Building a superpotential for a donor with a Gaussian central cell, one function at a time

In the continuum in three dimensions, H = −½∇² + V(r) in atomic units, with V(r) = −1/r − 8e^(−0.25r²). Bound the lowest level E with ℓ = 0 and with ℓ = 1 by factorizing H. Errors are relative to the binding energy.

Bounds are rounded outwards (lower ones down, upper ones up). Errors come from the printed numbers, unless stated otherwise.

For ℓ = 0 and any φ(r), let A = d/dr − 1/r + φ. On reduced radial functions H = ½A†A + L, where L = V + ½(φ′ + 2φ/r − φ²), so E ≥ inf L (Barta), as A†A ≥ 0. If the solution of Au = 0 has a finite norm and energy, it gives the upper bound ⟨L⟩. Maximizing inf L is a convex problem. Of 27 candidate terms, each step adds the one that does best and can be rounded and proved in interval arithmetic, with near ties going to the shorter formula. A few of the others, picked by rank, are compared with it, using unrounded and uncertified optima. The tables give each step's bounds, L at a few radii, and the time to round and prove the lower bound. Errors are measured from the middle of the node count's interval.

1. Alone, a constant leaves an error of 9.9%. Using 1/(2 + r) instead would make it 1.5 times as large, and using e^(−0.5r) instead would make it 1.6 times as large. With φ = 1.7, L = 0.7/r − 1.445 − 8e^(−0.25r²) ≥ −7.6, tightest at r ≈ 0.57. Here u = r exp(−1.7r).
2. Adding r/√(4 + r²) removes 82% of the error. That gain would be 91% as large with e^(−0.5r), 74% with 1/(2 + r) and under 1% with 1/r. With φ = 1 + 2.7r/√(4 + r²), L = −0.5 + 4.05/√(4 + r²) − 2.7r/√(4 + r²) − 3.645r²/(4 + r²) − 1.35r²/(4 + r²)^(3/2) − 8e^(−0.25r²) ≥ −7.04, tightest at r ≈ 0.77. Here u = r exp(−r − 2.7√(4 + r²)).
3. Adding 1/(2 + r) removes 81% of the error. That gain would be 78% as large with e^(−0.5r), 56% with r/(0.25 + r²) and 45% with 1/r. With φ = −4 + 6.46r/√(4 + r²) + 10.13/(2 + r), L = −5/r − 8 + 9.69/√(4 + r²) + 25.84r/√(4 + r²) + 10.13/(r(2 + r)) + 40.52/(2 + r) − 20.8658r²/(4 + r²) − 65.4398r/((2 + r)√(4 + r²)) − 56.37345/(2 + r)² − 3.23r²/(4 + r²)^(3/2) − 8e^(−0.25r²) ≥ −6.94, tightest at r ≈ 0.29 and 0.95.
4. Adding r e^(−r²) removes 72% of the error. That gain would be 75% as large with r/(0.25 + r²). With φ = −0.8 + 4.37r/√(4 + r²) + 3.6/(2 + r) − 0.215r e^(−r²), φ′ = 17.48/(4 + r²)^(3/2) − 3.6/(2 + r)² + 0.215(2r² − 1)e^(−r²) and L ≥ −6.9225, tightest at r ≈ 0.37 and 1.0.

A validated node count gives −6.915847 < E < −6.915846.
step | lower | error | upper | error | L(0.1) | L(0.37) | L(0.67) | L(1.1) | L(2) | time
1 | −7.6 | 9.9% | −6.66 | 3.7% | −2.43 | −7.28 | −7.55 | −6.72 | −4.04 | 4 ms
2 | −7.04 | 1.8% | −6.9117 | 0.060% | −6.60 | −6.87 | −7.02 | −6.92 | −5.98 | 20 ms
3 | −6.94 | 0.35% | −6.91529 | 0.0080% | −6.713 | −6.933 | −6.926 | −6.931 | −6.445 | 50 ms
4 | −6.9225 | 0.096% | −6.91568 | 0.0024% | −6.9092 | −6.9225 | −6.9195 | −6.9210 | −6.628 | 80 ms

Refitting without one term multiplies the final unrounded error by 5.2 (a constant), 40 (r/√(4 + r²)), 13 (1/(2 + r)) and 3.5 (r e^(−r²)). At step 3 the dual optimum (uncertified), the lowest-energy distribution that these terms can't rule out, puts probabilities 0.32 and 0.68 at r ≈ 0.276 and 0.919. Its ⟨r⟩ ≈ 0.713 and ⟨V⟩ ≈ −8.82 compare with the true 0.712 and −8.81.

For ℓ = 1, L = V + ½(φ′ + 4φ/r − φ²).

1. Alone, a constant leaves an error of 15%. Using 1/(5 + r) instead would make it 1.3 times as large, and using e^(−0.2r) instead would make it 1.3 times as large. With φ = 2, L = 3/r − 2 − 8e^(−0.25r²) ≥ −5.24, tightest at r ≈ 0.98. Here u = r² exp(−2r).
2. Adding r e^(−0.04r²) removes 83% of the error. That gain would be 93% as large with r e^(−2r). With φ = 0.7 + 1.288r e^(−0.04r²), L = 0.4/r − 0.245 + 3.22e^(−0.04r²) − 0.9016r e^(−0.04r²) − 0.05152r²e^(−0.04r²) − 0.829472r²e^(−0.08r²) − 8e^(−0.25r²) ≥ −4.68, tightest at r ≈ 0.90 and 3.6. Here u = r² exp(16.1e^(−0.04r²) − 0.7r).
3. Adding r/√(25 + r²) removes 78% of the error. That gain would be 94% as large with r e^(−0.25r²). With φ = 0.52 + 2.2r e^(−0.04r²) − 3.465r/√(25 + r²), φ′ = (2.2 − 0.176r²)e^(−0.04r²) − 86.625/(25 + r²)^(3/2) and L ≥ −4.59, tightest at r ≈ 0.87 and 2.6.

A validated node count gives −4.56502 < E < −4.56501.
step | lower | error | upper | error | L(0.3) | L(0.71) | L(1.1) | L(1.5) | L(2) | time
1 | −5.24 | 15% | −4.37 | 4.3% | 0.18 | −4.83 | −5.18 | −4.56 | −3.44 | 3 ms
2 | −4.68 | 2.5% | −4.5629 | 0.046% | −3.87 | −4.63 | −4.64 | −4.49 | −4.37 | 10 ms
3 | −4.59 | 0.55% | u ∉ L² | – | −4.415 | −4.581 | −4.579 | −4.545 | −4.548 | 40 ms

At step 3 the dual optimum (uncertified), the lowest-energy distribution that these terms can't rule out, puts probabilities 0.8512, 0.1445 and 0.0043 at r ≈ 0.897, 2.58 and 37.8. Its ⟨r⟩ ≈ 1.30 and ⟨V⟩ ≈ −6.79 compare with the true 1.12 and −6.82.

These factorizations alone put the excitation energy between 2.325 and 2.360.